Is there a bond in the 12oπ state of FH⁹⁺?

An electron in ℝ³ has H = −½Δ − 9/r_A − 1/r_B in atomic units, with A and B fixed R apart. In ξ = (r_A+r_B)/R and η = (r_B−r_A)/R, the level that becomes 12o in the united atom, 12oπ, has axial angular momentum m = 1, no node in ξ and 10 nodes in η. With its energy E(R), does W = E + 9/R have a well, or dip under its limit at infinite R?

Bounds are rounded outwards (lower ones down, upper ones up), with the well's depth rounded down and distances after "good to" up. The percentage comes from the printed numbers.

The levels 2pπ, 3dπ, … differ only in η nodes and never cross. At large R the first 10 go to A's n = 2 to 11, so 12oπ ends at −9/32 on A, with n = 12 and parabolic numbers n₁ = 0, n₂ = 10. There W ≈ −9/32 + 8/R − 20/R² − 3656/(9R³) (uncertified), which repels at long range through the charges 1 and 8 of the fragments.

With E = −2p²/R², 2r_Ar_B(H−E) is the sum of X = −∂(ξ²−1)∂ + 1/(ξ²−1) + p²(ξ²−1) − 10Rξ on ξ > 1 and Y = −∂(1−η²)∂ + 1/(1−η²) + p²(1−η²) − 8Rη on |η| < 1. X's lowest eigenvalue α and Y's eleventh β grow with p and cancel at the level, so 12oπ lies above a trial energy exactly when α + β > 0 there. On Laguerre and Legendre series, X and Y are diagonal plus a sum of squares. Dropping the squares beyond a cut gives exact floors under α and β, and zeroing the coefficients beyond it gives ceilings.
An uncertified scan of the curve suggests three distances, and their energies the trial value W = −0.1267, where p² = 4.5R + 0.06335R²:
R = 35, p² ≈ 235.10: α ≥ −314.0 and β ≥ 314.2, so α + β ≥ 0.2.
R = 40, p² ≈ 281.36: α ≤ −359.2 and β ≤ 359.1, so α + β ≤ −0.1.
R = 45, p² ≈ 330.78: α ≥ −404.43 and β ≥ 404.58, so α + β ≥ 0.15.
So W is under −0.1267 at 40 but above it at 35 and 45, and has a minimum between. Shorter cuts at N Laguerre and L Legendre terms show how many that takes:
N | L | W(35) ≥ | W(40) ≤ | W(45) ≥ | well? | time
2 | 20 | −0.28571 | −0.10966 | −0.71244 | undecided | 30 ms
3 | 23 | −0.13061 | −0.12668 | −0.32408 | undecided | 30 ms
3 | 26 | −0.12897 | −0.12704 | −0.17946 | undecided | 30 ms
3 | 29 | −0.12837 | −0.12708 | −0.12859 | undecided | 30 ms
4 | 29 | −0.12582 | −0.12715 | −0.12646 | yes | 30 ms
4 | 32 | −0.12581 | −0.12715 | −0.12632 | yes | 20 ms

Closer triples narrow it. W(38) is at least 2.0×10⁻⁵ under W(37) and 0.00013 under W(39). W(37.6) is at least 2.4×10⁻⁶ under W(37.4) and 5.7×10⁻⁶ under W(37.8). W(37.56) is at least 2.1×10⁻⁸ under W(37.54) and 6.4×10⁻⁸ under W(37.58). So a minimum lies within 0.02 of 37.56, where W ≤ −0.12749.

Here are more enclosures along 12oπ. The kinetic energy T, and W's slope, which the virial theorem gives as −(W+T)/R from unrounded values, are uncertified.
R | E | W + 9/32 | T | slope
23 | [−0.409, −0.408] | [0.263, 0.265] | 0.452 | −0.019
30 | [−0.4014, −0.4013] | [0.1798, 0.1800] | 0.315 | −0.0071
38 | [−0.3644, −0.3643] | [0.1536, 0.1538] | 0.124 | 7.9×10⁻⁵
45.6 | [−0.3237, −0.3236] | [0.1549, 0.1551] | 0.126 | −4.1×10⁻⁶
60 | [−0.3064, −0.3063] | [0.1248, 0.1250] | 0.268 | −0.0019
94 | [−0.2948, −0.2947] | [0.0821, 0.0823] | 0.278 | −0.00084

To cover the gaps between these points, note that the product RE falls as R grows, with slope −T. So a floor under E at R keeps W ≥ −0.1285 inwards as far as (RE + 9)/(−0.1285):
E(45.6) ≥ −0.3237 gives RW ≥ −5.76072, good to 44.84.
E(44.84) ≥ −0.3271 gives RW ≥ −5.667164, good to 44.11.
E(44.11) ≥ −0.3305 gives RW ≥ −5.578355, good to 43.42.
E(43.42) ≥ −0.3338 gives RW ≥ −5.493596, good to 42.76.
E(42.76) ≥ −0.3371 gives RW ≥ −5.414396, good to 42.14.
E(42.14) ≥ −0.3403 gives RW ≥ −5.340242, good to 41.56.
E(41.56) ≥ −0.3434 gives RW ≥ −5.271704, good to 41.03.
E(41.03) ≥ −0.3463 gives RW ≥ −5.208689, good to 40.54.
E(40.54) ≥ −0.3491 gives RW ≥ −5.152514, good to 40.1.
E(40.1) ≥ −0.3516 gives RW ≥ −5.09916, good to 39.69.
In all, 30 steps reach 0, the shortest 0.27 long at R = 37.7. W ≥ −0.1277 takes 74 steps (1.9 s). W ≥ −0.12753 takes 189 steps (4.9 s).

So the least W for R ≤ 45.6 is in [−0.12753, −0.12749], a gap of 3.3% of the depth 0.00123 that comes next. Leaving the well outwards costs at least 0.00123 hartree, as W(45.6) ≥ −0.12626. Its bottom is at least 0.15 above −9/32, so this well is only metastable.